Order of two Bloch levels at Γ in a hexagonal lattice with space group P6/mmm

A particle in the infinite continuum has H = −∇² + V, with

V = 0.2 C₁
C₁ = [cos x + cos y + cos(x − y)] cos z

The coordinates are the phases bᵢ·r of the cell's reciprocal basis, so ∇² = ∂x² + ∂x∂y + ∂y² + 0.5∂z², with energies in units of ħ²b₁²/2m. Reciprocal vectors G = (h, j, l) have integer entries, and |G|² = h² + hj + j² + 0.5l².

At Bloch vector k = (0, 0, 0), sector A is even under (x, y, z) → (x − y, −y, z) and (x, y, −z), and odd under (−x + y, y, z). Sector B is even under (x, y, −z), and odd under (−y, −x, z) and (y, x, z). Bound their lowest levels, E_A and E_B, and Δ = E_B − E_A.

Bounds are rounded outwards (lower ones down, upper ones up). Percentages, and bounds on Δ for this V, come from the printed numbers.

Term by term, V ≥ v = −(0.2×3) = −0.6.

Sector A has symmetrized waves of kinetic energy 1, 1.5, 3, …, of which twelve are needed.

function | kinetic energy t | mean square
f₁ = sin x + sin(x − y) | 1 | 1
f₂ = sin x cos z + sin(x − y) cos z | 1.5 | 1/2
f₃ = sin(2x − y) | 3 | 1/2
f₄ = sin(x − 2y) + sin(x + y) | 3 | 1
f₅ = sin x cos 2z + sin(x − y) cos 2z | 3 | 1/2
f₆ = sin(2x − y) cos z | 3.5 | 1/4
f₇ = sin(x − 2y) cos z + sin(x + y) cos z | 3.5 | 1/2
f₈ = sin 2x + sin(2x − 2y) | 4 | 1
f₉ = sin 2x cos z + sin(2x − 2y) cos z | 4.5 | 1/2
f₁₀ = sin(2x − y) cos 2z | 5 | 1/4
f₁₁ = sin(x − 2y) cos 2z + sin(x + y) cos 2z | 5 | 1/2
f₁₂ = sin 2x cos 2z + sin(2x − 2y) cos 2z | 6 | 1/2

C₁f₁ = (1/2) f₂ + f₆ + (1/2) f₇ + (1/2) f₉
Vf₁ = 0.1 f₂ + 0.2 f₆ + 0.1 f₇ + 0.1 f₉
C₁f₂ = (1/4) f₁ + (1/2) f₃ + (1/4) f₄ + (1/4) f₅ + (1/4) f₈ + (1/2) f₁₀ + (1/4) f₁₁ + (1/4) f₁₂
Vf₂ = 0.05 f₁ + 0.1 f₃ + 0.05 f₄ + 0.05 f₅ + 0.05 f₈ + 0.1 f₁₀ + 0.05 f₁₁ + 0.05 f₁₂

So f₁ has energy θ = 1, and squared couplings (after normalization) w₂ = 0.1²/2 = 0.005, w₆ = 0.2²/4 = 0.01, w₇ = 0.1²/2 = 0.005 and w₉ = 0.1²/2 = 0.005. Orthogonal to f₁ and f₂, H ≥ t + v ≥ 3 − 0.6 = 2.4. So E = 0.98 is a lower bound if the Schur complement of H − E on f₁ and f₂ is nonnegative. Each other function lowers that by at most the product of its couplings over t + v − E, which leaves [[a, b], [b, c]], with
a = 0.02 − 0.015/1.92 − 0.005/2.92 ≥ 0.0104
c = 0.26 − 0.00875/1.42 − 0.0025/2.42 − 0.00375/3.42 − 0.00125/4.42 ≥ 0.2514
b = 0.05
As a > 0 and ac ≥ b², E_A ≥ 0.98. From above, f₁ + u f₂ has energy (1 + 0.1 u + 0.75 u²)/(1 + 0.5 u²), and u = −0.2 gives E_A ≤ 0.991.

Sector B starts at t = 1, 1.5, 3, …, of which nine are needed.

function | t | mean square
g₁ = cos x − cos y | 1 | 1
g₂ = cos x cos z − cos y cos z | 1.5 | 1/2
g₃ = cos(2x − y) − cos(x − 2y) | 3 | 1
g₄ = cos x cos 2z − cos y cos 2z | 3 | 1/2
g₅ = cos(2x − y) cos z − cos(x − 2y) cos z | 3.5 | 1/2
g₆ = cos 2x − cos 2y | 4 | 1
g₇ = cos 2x cos z − cos 2y cos z | 4.5 | 1/2
g₈ = cos(2x − y) cos 2z − cos(x − 2y) cos 2z | 5 | 1/2
g₉ = cos 2x cos 2z − cos 2y cos 2z | 6 | 1/2

C₁g₁ = −(1/2) g₂ + (1/2) g₅ + (1/2) g₇
Vg₁ = −0.1 g₂ + 0.1 g₅ + 0.1 g₇
C₁g₂ = −(1/4) g₁ + (1/4) g₃ − (1/4) g₄ + (1/4) g₆ + (1/4) g₈ + (1/4) g₉
Vg₂ = −0.05 g₁ + 0.05 g₃ − 0.05 g₄ + 0.05 g₆ + 0.05 g₈ + 0.05 g₉

Here θ = 1, and w₂ = 0.1²/2 = 0.005, w₅ = 0.1²/2 = 0.005 and w₇ = 0.1²/2 = 0.005. Keeping g₁ and g₂, with E = 0.985 below 3 − 0.6:
a = 0.015 − 0.005/1.915 − 0.005/2.915 ≥ 0.0106
c = 0.2575 − 0.00375/1.415 − 0.0025/2.415 − 0.00125/3.415 − 0.00125/4.415 ≥ 0.2531
b = −0.05
As a > 0 and ac ≥ b², E_B ≥ 0.985. From above, g₁ + u g₂ has energy (1 − 0.1 u + 0.75 u²)/(1 + 0.5 u²), and u = 0.2 gives E_B ≤ 0.991.

So far −0.006 ≤ Δ ≤ 0.011, which leaves the order open. Now let P project on a sector's n functions of least kinetic energy, listed above or not. Ritz's upper bound ignores the rest. Schur's lower bound keeps the couplings to them, but lowers V to −0.6 among them. Aronszajn's lowers W = V + 0.6 ≥ 0 to WP(PWP)⁻¹PW, and also bounds the second level, which Temple's inequality needs.

sector | n | Ritz (upper) | Schur | Aronszajn | Temple | (upper − best lower)/splitting | time
A | 1 | 1.00 | 0.86 | 0.86 | 0.16 | 3334% | 5 ms
A | 5 | 0.9901 | 0.9804 | 0.9807 | 0.9499 | 224% | 5 ms
A | 11 | 0.982566 | 0.982524 | 0.982524 | 0.982175 | 1.0% | 4 ms
A | 27 | 0.98252887 | 0.98252867 | 0.98252867 | 0.98252547 | 0.0048% | 6 ms
B | 1 | 1.00 | 0.86 | 0.86 | 0.56 | 3334% | 4 ms
B | 4 | 0.9902 | 0.9858 | 0.9858 | 0.9705 | 105% | 4 ms
B | 9 | 0.986739 | 0.986726 | 0.986726 | 0.986622 | 0.31% | 4 ms
B | 23 | 0.98672829 | 0.98672817 | 0.98672817 | 0.98672625 | 0.0029% | 5 ms

Hence 0.00419930 ≤ Δ ≤ 0.00419962, and A is lower. Among all the levels at this k (uncertified), E_A is shared by bands 5 and 6 and E_B is shared by bands 7 and 8.

First-order perturbation theory gives Δ = 0, missing the splitting. Second order gives 1 − 0.005/0.5 − 0.015/2.5 − 0.005/3.5 ≈ 0.982571 for A, which is provably too high, by about 1.0% of |Δ|. For B it gives 1 − 0.005/0.5 − 0.005/2.5 − 0.005/3.5 ≈ 0.986571, which is provably too low, by about 3.7% of |Δ|.

With λV in place of V, the two unrounded second-order sums predict Δ ≈ 0.004 λ².

λ | predicted | certified Δ
−1 | 0.00400 | [0.00419, 0.00420]
0.25 | 0.000250 | [0.000250, 0.000251]
0.5 | 0.00100 | [0.00101, 0.00102]
1 | 0.00400 | [0.00419, 0.00420]
2 | 0.0160 | [0.0188, 0.0189]
4 | 0.0640 | [0.0973, 0.0974]